Casimir bounds for Fe₁₀Cu₂ as a 12-site fragment of the body-centred cubic lattice

Sites 1, 2, 3, 4, 6, 7, 9, 10, 11, 12 are Fe³⁺ (s = 5/2); sites 5, 8 are Cu²⁺ (s = 1/2). H = Σ J Sᵢ·Sⱼ over 17 bonds (model values, cm⁻¹):
J = 60 on 1–3, 3–7, 4–9, 6–10, 10–12
J = 40 on 4–8, 5–9
J = 20 on 1–5, 5–7, 6–8, 8–12
J = 10 on 1–4, 2–6, 4–7, 6–9, 7–11, 9–12
Bound E₀, the lowest of its 2.4×10⁸ energies, by splitting H into solvable pieces.

Bounds, including those in the coupled state's steps, are rounded outwards (lower ones down, upper ones up). Gaps, the slack and its shares come from the printed numbers.

If H is a sum of pieces, E₀ is at least the sum of their lowest eigenvalues. S(A) sums the spins on the sites A, so S(A)² = Σ s(s+1) + 2Σ Sᵢ·Sⱼ. Two such spins of sizes a and b, coupled to c (written a ⊗ b → c), have S(A)·S(B) = [c(c+1) − a(a+1) − b(b+1)]/2. Images are under (1 12)(2 11)(3 10)(4 9)(5 8)(6 7).

Minimizing each bond, E₀ ≥ −5×60×(5/2)×(5/2 + 1) − 6×10×(5/2)×(5/2 + 1) − 4×20×(1/2)×(5/2 + 1) − 2×40×(1/2)×(5/2 + 1) = −3430. That would need S₄·S(1,7,8,9) = −3×8.75 − 1.75 = −28, below its minimum −22.5.

A star is a site with some of its neighbours. A linear program shares the couplings among stars:
  10 S₆·S(2,8,9,10) ≥ −10×(5/2)×(8 + 1) = −225; likewise S₇·S(3,4,5,11)
  10 S₁·S(3,4,5) ≥ −10×(5/2)×(11/2 + 1) = −162.5; likewise S₁₂·S(8,9,10)
  10 S₅·S(1,7,9) ≥ −10×(1/2)×(15/2 + 1) = −42.5; likewise S₈·S(4,6,12)
  50 S₃·S(1,7) ≥ −50×(5/2)×(5 + 1) = −750; likewise S₁₀·S(6,12)
  30 S₄·S(8,9) ≥ −30×(5/2)×(3 + 1) = −300; likewise S₉·S(4,5)
Pairs in several pieces get their full J: 50 + 10 = 60 on 1–3, 3–7; 2×10 = 20 on 1–5, 5–7; 30 + 10 = 40 on 4–8; 2×30 = 60 on 4–9 (and pairs equivalent by symmetry). So E₀ ≥ −2×225 − 2×162.5 − 2×42.5 − 2×750 − 2×300 = −2960. Bicliques such as S(1,7)·S(3,4,5) gain nothing.

Any state's mean energy bounds E₀ from above. A collinear state with 3, 4, 5, 6, 11, 12 down satisfies every bond and gives −5×375 − 6×62.5 − 2×50 − 4×25 = −2450. In a coupled state Sᵢ acts as gᵢS(A) (projection theorem), with g = 1 at first. Joining A to B adds the energy K times the product S(A)·S(B), where K = Σ J gᵢgⱼ over the bonds between them:
  Align S(1,7) to 5: g = 1/2.
  Align S(6,12) to 5: g = 1/2.
  S(6,12) with S₁₀, 5 ⊗ 5/2 → 5/2: product (8.75 − 30 − 8.75)/2 = −15, K = 2×60×(1/2) = 60, energy −900; g scales by (30 − 15)/8.75 = 12/7 and −5/7.
  S(1,7) with S₃, 5 ⊗ 5/2 → 5/2: product (8.75 − 30 − 8.75)/2 = −15, K = 2×60×(1/2) = 60, energy −900; g scales by (30 − 15)/8.75 = 12/7 and −5/7.
  S(6,10,12) with S₁₁, 5/2 ⊗ 5/2 → 5: product (30 − 8.75 − 8.75)/2 = 6.25, K = 0, energy 0; g scales by 1/2 and 1/2.
  S(1,3,7) with S₉, 5/2 ⊗ 5/2 → 5: product (30 − 8.75 − 8.75)/2 = 6.25, K = 0, energy 0; g scales by 1/2 and 1/2.
  S₂ with S(6,10,11,12), 5/2 ⊗ 5 → 5/2: product (8.75 − 8.75 − 30)/2 = −15, K = 10×(3/7) = 30/7, energy −450/7; g scales by (8.75 − 15)/8.75 = −5/7 and 12/7.
  S(1,3,7,9) with S₅, 5 ⊗ 1/2 → 9/2: product (24.75 − 30 − 0.75)/2 = −3, K = 2×20×(3/7) + 40×(1/2) = 260/7, energy −780/7; g scales by (30 − 3)/24.75 = 12/11 and −1/11.
  S(2,6,10,11,12) with S₄, 5/2 ⊗ 5/2 → 5: product (30 − 8.75 − 8.75)/2 = 6.25, K = 0, energy 0; g scales by 1/2 and 1/2.
  S(1,3,5,7,9) with S₈, 9/2 ⊗ 1/2 → 5: product (30 − 24.75 − 0.75)/2 = 2.25, K = 0, energy 0; g scales by (24.75 + 2.25)/30 = 9/10 and 1/10.
  S(1,3,5,7,8,9) with S(2,4,6,10,11,12), 5 ⊗ 5 → 0: product (0 − 30 − 30)/2 = −30, K = 2×10×(162/385)×(1/2) + 10×(162/385)×(3/7) + 40×(1/10)×(1/2) + 2×20×(1/10)×(18/49) + 60×(27/55)×(1/2) + 2×10×(18/49)×(27/55) = 14992/539, energy < −834.4.
So E₀ ≤ −2×900 − 450/7 − 780/7 − 834.4 < −2810.1, with S = 0.

method | certified E₀ | relative gap to −2847.9
17 bonds | ≥ −3430.0 | 20%
+ 62 stars | ≥ −2960.0 | 3.9%
+ 14 bicliques | ≥ −2960.0 | 3.9%
+ mixtures of S(A)², S(B)², S(A)·S(B) on pairs, ≤ 6 connected sites, stars or bicliques (0.4 s) | ≥ −2960.0 | 3.9%
SDP, ⟨O†O⟩ ≥ 0 for O linear in the spins (36 moments, <0.1 s) | ≥ −3559.9 | 25%
SDP, O quadratic (1101 moments, 1 s) | ≥ −2850.8 | 0.10%
collinear | ≤ −2450.0 | 14%
coupled | ≤ −2810.1 | 1.3%
matrix-product state (80 multiplets kept, S = 0, 1 s) | ≤ −2847.9 | 0

Uncertified ⟨Sᵢ·Sⱼ⟩, averaged over images, in the matrix-product state (coupled state in brackets): −7.56 (−7.50) on 1–3, −5.84 (−5.86) on 1–4, −1.35 (−1.19) on 1–5, −6.84 (−5.92) on 2–6, −7.38 (−7.50) on 3–7, −5.74 (−5.86) on 4–7, −1.41 (−1.50) on 4–8, −7.80 (−7.36) on 4–9, −1.32 (−1.19) on 5–7. The last split's slack, −2847.9 + 2960 = 112.1, divides among its pieces by how far their means in that state (from unrounded correlations) exceed their minima:
piece | mean | minimum | share with images
30 S₄·S(8,9) | −276.2 | −300 | 42%
10 S₁·S(3,4,5) | −147.4 | −162.5 | 27%
10 S₆·S(2,8,9,10) | −212.8 | −225 | 22%
50 S₃·S(1,7) | −746.8 | −750 | 6%
10 S₅·S(1,7,9) | −40.7 | −42.5 | 3%